Building the Kantorovich potential of four electrons on 8 sites of a face-centred cubic lattice

A finite lattice model has four electrons, at most one per site. With coordinates in units of 1/√2, the sites are A (1,3,0), B (1,0,1), C (0,1,1), D (1,2,1), E (2,3,1), F (1,1,2), G (2,2,2), H (1,3,2). The Coulomb pair energy 60/r is rounded to w = 60, 42, 35, 30, 27 at squared distances r² = 1, 2, 3, 4, 5. The mean occupations are ρ = A 0.95, B 0.2, C 0.25, D 0.5, E 0.5, F 0.25, G 0.95, H 0.4. A plan is a mixture of configurations (lists of occupied sites) with these means, and V is the least mean repulsion of any plan. No quantum state with these occupations has less.

The pair energies are
   B  C  D  E  F  G  H
A 27 35 60 60 30 35 42
B    60 42 27 60 35 27
C       60 30 60 35 35
D          60 60 60 60
E             35 60 60
F                60 42
G                   60

Given any potential u on the sites, call a configuration's repulsion minus its sum of u its net energy. If c is the lowest of the 70 net energies, averaging gives V ≥ c + Σ u_i ρ_i. Start from u = 0. The lowest configurations are ABCH, ABGH, so V ≥ c = 27 + 35 + 42 + 60 + 27 + 35 = 226.

If every lowest configuration has at most k electrons in a set S, but ρ(S) > k, raising u on S by δ gains δ(ρ(S) − k), until a fuller configuration ties. Each step scans many sets for an S with a large gain. It lists the configurations that are lowest, then one that ties with them soonest and its present net energy. A site written twice counts double, and is raised by 2δ.
1. S = ADEGH has ρ = 3.3 but gets at most 3 from ABCH, ABGH. ADGH has 4 there, at 317, so δ = 91. Now u = (91, 0, 0, 91, 91, 0, 91, 91), c = −47, V ≥ 253.3.
2. S = BCDEF has ρ = 1.7 but gets 1 from ABGH, ADGH, AEGH. ABEH has 2 there, at 243 − 91 − 91 − 91 = −30, so δ = 17. Now u = (91, 17, 17, 108, 108, 17, 91, 91), c = −64, V ≥ 265.2.
3. S = FG has ρ = 1.2 but gets at most 1 from ABEH, ABGH, ADGH, AEGH. AEFG has 2 there, at 280 − 91 − 108 − 17 − 91 = −27, so δ = 37. Now u = (91, 17, 17, 108, 108, 54, 128, 91), c = −101, V ≥ 272.6.
4. S = BCDF has ρ = 1.2 but gets at most 1 from ABGH, ADGH, AEFG, AEGH. ABDG has 2 there, at 259 − 91 − 17 − 108 − 128 = −85, so δ = 16. Now u = (91, 33, 33, 124, 108, 70, 128, 91), c = −117, V ≥ 275.8.
5. S = C has ρ = 0.25 but gets none from ABDG, ABGH, ADGH, AEFG. ACEG has 1 there, at 255 − 91 − 33 − 108 − 128 = −105, so δ = 12. Now u = (91, 33, 45, 124, 108, 70, 128, 91), c = −117, V ≥ 278.8.
6. S = ABCDEFH has ρ = 3.05 but gets 3 from ABDG, ABGH, ACEG, ADGH, AEFG. AEFH has 4 there, at 269 − 91 − 108 − 70 − 91 = −91, so δ = 26. Now u = (117, 59, 71, 150, 134, 96, 128, 117), c = −195, V ≥ 280.1.
7. S = BCDEFGH has ρ = 3.05 but gets 3 from ABDG, ABGH, ACEG, ADGH, AEFG, AEFH. BDEG has 4 there, at 284 − 59 − 150 − 134 − 128 = −187, so δ = 8. Now u = (117, 67, 79, 158, 142, 104, 136, 125), c = −219, V ≥ 280.5.
8. S = BCCDFFGH has ρ = 3.05 but gets 3 from ABDG, ABGH, ACEG, ADGH, AEFG, AEFH, BDEG. ACGH has 4 there, at 242 − 117 − 79 − 136 − 125 = −215, so δ = 4. Now u = (117, 71, 87, 162, 142, 112, 140, 129), c = −231, V ≥ 280.7.

The lowest configurations can now be mixed into ρ, and such a plan attains the bound:
probability | configuration | repulsion | sum of u
0.3 | ADGH | 60 + 35 + 42 + 60 + 60 + 60 = 317 | 548
0.2 | ACEG | 35 + 60 + 35 + 30 + 35 + 60 = 255 | 486
0.2 | AEFG | 60 + 30 + 35 + 35 + 60 + 60 = 280 | 511
0.15 | ABDG | 27 + 60 + 35 + 42 + 35 + 60 = 259 | 490
0.05 | ACGH | 35 + 35 + 42 + 35 + 35 + 60 = 242 | 473
0.05 | AEFH | 60 + 30 + 42 + 35 + 60 + 42 = 269 | 500
0.05 | BDEG | 42 + 27 + 35 + 60 + 60 + 60 = 284 | 515
Hence V = 0.3·317 + 0.2·255 + 0.2·280 + 0.15·259 + 0.05·242 + 0.05·269 + 0.05·284 = 280.7, which is 42.06 below the mean field, Σ_{i<j} w_ij ρ_i ρ_j ≈ 322.76. Relative to that 42.06, the gap was 130% initially, 37% after step 2, 12% after step 4, 1.4% after step 6 and 0.48% after step 7.

Since c doesn't depend on ρ, the same u is a tangent bound for every other density:
charge moved | tangent bound | exact | an optimal plan
0.05 from F to G | 280.7 + 0.05·28 = 282.1 | 282.1 | 0.35 ADGH + 0.25 ACEG + 0.2 AEFG + 0.1 ABDG + 0.05 ABGH + 0.05 BDEG
0.15 from B to C | 280.7 + 0.15·16 = 283.1 | 283.75 | 0.3 ADGH + 0.25 ACEG + 0.15 AEFG + 0.1 ACGH + 0.05 ABDG + 0.05 ADEF + 0.05 ADFG + 0.05 CDEG
0.25 from A to D | 280.7 + 0.25·45 = 291.95 | 293.1 | 0.3 ADGH + 0.2 AEFG + 0.2 CDEG + 0.15 ABDG + 0.05 ACGH + 0.05 BDEG + 0.05 DEFH
0.6 from G to H | 280.7 − 0.6·11 = 274.1 | 279.35 | 0.3 ADGH + 0.25 AEFH + 0.2 ACEH + 0.15 ABDH + 0.05 ACGH + 0.05 BDEH